A wire network of six cells at flux 2/5 per square

· · 1 1 2 3 4
5 6 1 1 · · ·

Equal digits mark the unit squares of one cell, and thin wires follow the cells' outlines. With f = 2/5 flux quanta per square, bound the lowest eigenvalue λ of (−i d/ds − a)², where a is the vector potential along a wire and junctions are Kirchhoff. In a superconductor, λ sets the Little–Parks shift of Tc.

Bounds are rounded outwards (lower ones down, upper ones up). Percentages come from the printed bounds.

From the picture's lower left corner, the junctions are at A(4, 2), B(5, 2), C(6, 2), D(1, 1), E(2, 1), F(4, 1), G(5, 1), H(6, 1), I(1, 0), J(2, 0). A ring of length P whose flux is δ from an integer costs at least (2πδ/P)². Share out each wire's kinetic energy among rings:

cells enclosed | wires | P | flux | level | share | share×level ≥
1 | AE AF EJ FJ | 8 | 8/5 | π²/100 | 3/4 | 0.0740
2 | AB AF BG FG | 4 | 2/5 | π²/25 | 1/4 | 0.0986
3 | BC BG CH GH | 4 | 2/5 | π²/25 | 1/4 | 0.0986
4 | CH CH′ | 4 | 2/5 | π²/25 | 1/4 | 0.0986
5 | DI DI′ | 4 | 2/5 | π²/25 | 1/4 | 0.0986
6 | DE DI EJ IJ | 4 | 2/5 | π²/25 | 1/4 | 0.0986
1, 2, 6 | AB AE BG DE DI FG FJ IJ | 12 | 12/5 | π²/225 | 1/4 | 0.0109

No wire's shares may exceed 1 in all, and each wire collects share×level from every ring through it. The phase θ is for later.

wire | cells beside it | ℓ | θ = 2πf∫x dy | share used | cost per probability
AB | 2 | 1 | 0 | 1/2 | 0.0986 + 0.0109 = 0.1095
AE | 1 | 3 | −8π/5 | 1 | 0.0740 + 0.0109 = 0.0849
AF | 1, 2 | 1 | −16π/5 | 1 | 0.0740 + 0.0986 = 0.1726
BC | 3 | 1 | 0 | 1/4 | 0.0986
BG | 2, 3 | 1 | −4π | 3/4 | 0.0986 + 0.0986 + 0.0109 = 0.2081
CH | 3, 4 | 1 | −24π/5 | 1/2 | 0.0986 + 0.0986 = 0.1972
CH′ | 4 | 3 | −28π/5 | 1/4 | 0.0986
DE | 6 | 1 | 0 | 1/2 | 0.0986 + 0.0109 = 0.1095
DI | 5, 6 | 1 | −4π/5 | 3/4 | 0.0986 + 0.0986 + 0.0109 = 0.2081
DI′ | 5 | 3 | 0 | 1/4 | 0.0986
EJ | 1, 6 | 1 | −8π/5 | 1 | 0.0740 + 0.0986 = 0.1726
FG | 2 | 1 | 0 | 1/2 | 0.0986 + 0.0109 = 0.1095
FJ | 1 | 3 | −16π/5 | 1 | 0.0740 + 0.0109 = 0.0849
GH | 3 | 1 | 0 | 1/4 | 0.0986
IJ | 6 | 1 | 0 | 1/2 | 0.0986 + 0.0109 = 0.1095

The cheapest wire bounds the whole, so λ ≥ 0.0849, set by AE and FJ. From above, London's trial state has constant modulus. If its phase winds (2, 0, 1, 0, 0, 0) times around the cells, its loop currents 2πj obey Kirchhoff's equations, with lengths as resistances and winding − flux as the source:

8j₁ − j₂ − j₆ = 2 − 8/5
−j₁ + 4j₂ − j₃ = −2/5
−j₂ + 4j₃ − j₄ = 1 − 2/5
−j₃ + 4j₄ = −2/5
4j₅ − j₆ = −2/5
−j₁ − j₅ + 4j₆ = −2/5

Thus j ≈ (0.02615, −0.06442, 0.11615, −0.07096, −0.13159, −0.12636), and Σj×(right side) ≈ 0.2375. Times 4π², over the total length 23, this gives λ ≤ 0.4077. The windings (2, 0, 1, 0, 1, 0) give the next-lowest value, 0.4147.

Solving on each wire gives an exact count. The levels below k² number Σ⌊kℓ/π⌋ plus the negative pivots of the Hermitian matrix with diagonal Σ cot kℓ and off-diagonals −Σexp(iθ)/sin kℓ.

Here every kℓ is below π, so only the pivots count.

k | pivots, A to J | count
0.5245 | 3.45, 4.03, 2.46, 3.45, 1.89, 1.49, 2.51, 1.66, 2.51, 0.00057 | 0
0.5246 | 3.45, 4.03, 2.46, 3.45, 1.89, 1.49, 2.51, 1.66, 2.51, −0.0025 | 1

The count gives 0.27510 ≤ λ ≤ 0.27521. The rings reach 31% of that upper bound, and London's exceeds it by 48%.

The three methods at this and other fields:

flux f | rings' bound, best shares | λ | London's bound | windings
1/16 | 0.0175 | 0.0313 to 0.0314 | 0.0319 | (0, 0, 0, 0, 0, 0)
1/8 | 0.0479 | 0.0844 to 0.0845 | 0.0879 | (1, 0, 0, 0, 0, 0)
3/16 | 0.0385 | 0.104 to 0.105 | 0.113 | (1, 0, 0, 0, 0, 0)
1/4 | 0.0685 | 0.160 to 0.161 | 0.201 | (1, 0, 0, 0, 0, 0)
3/8 | 0.115 | 0.297 to 0.298 | 0.398 | (2, 0, 1, 0, 0, 0)
2/5 | 0.0877 | 0.27510 to 0.27521 | 0.408 | (2, 0, 1, 0, 0, 0)
1/2 | 0.0986 | 0.225 to 0.226 | 0.417 | (2, 0, 1, 0, 0, 1)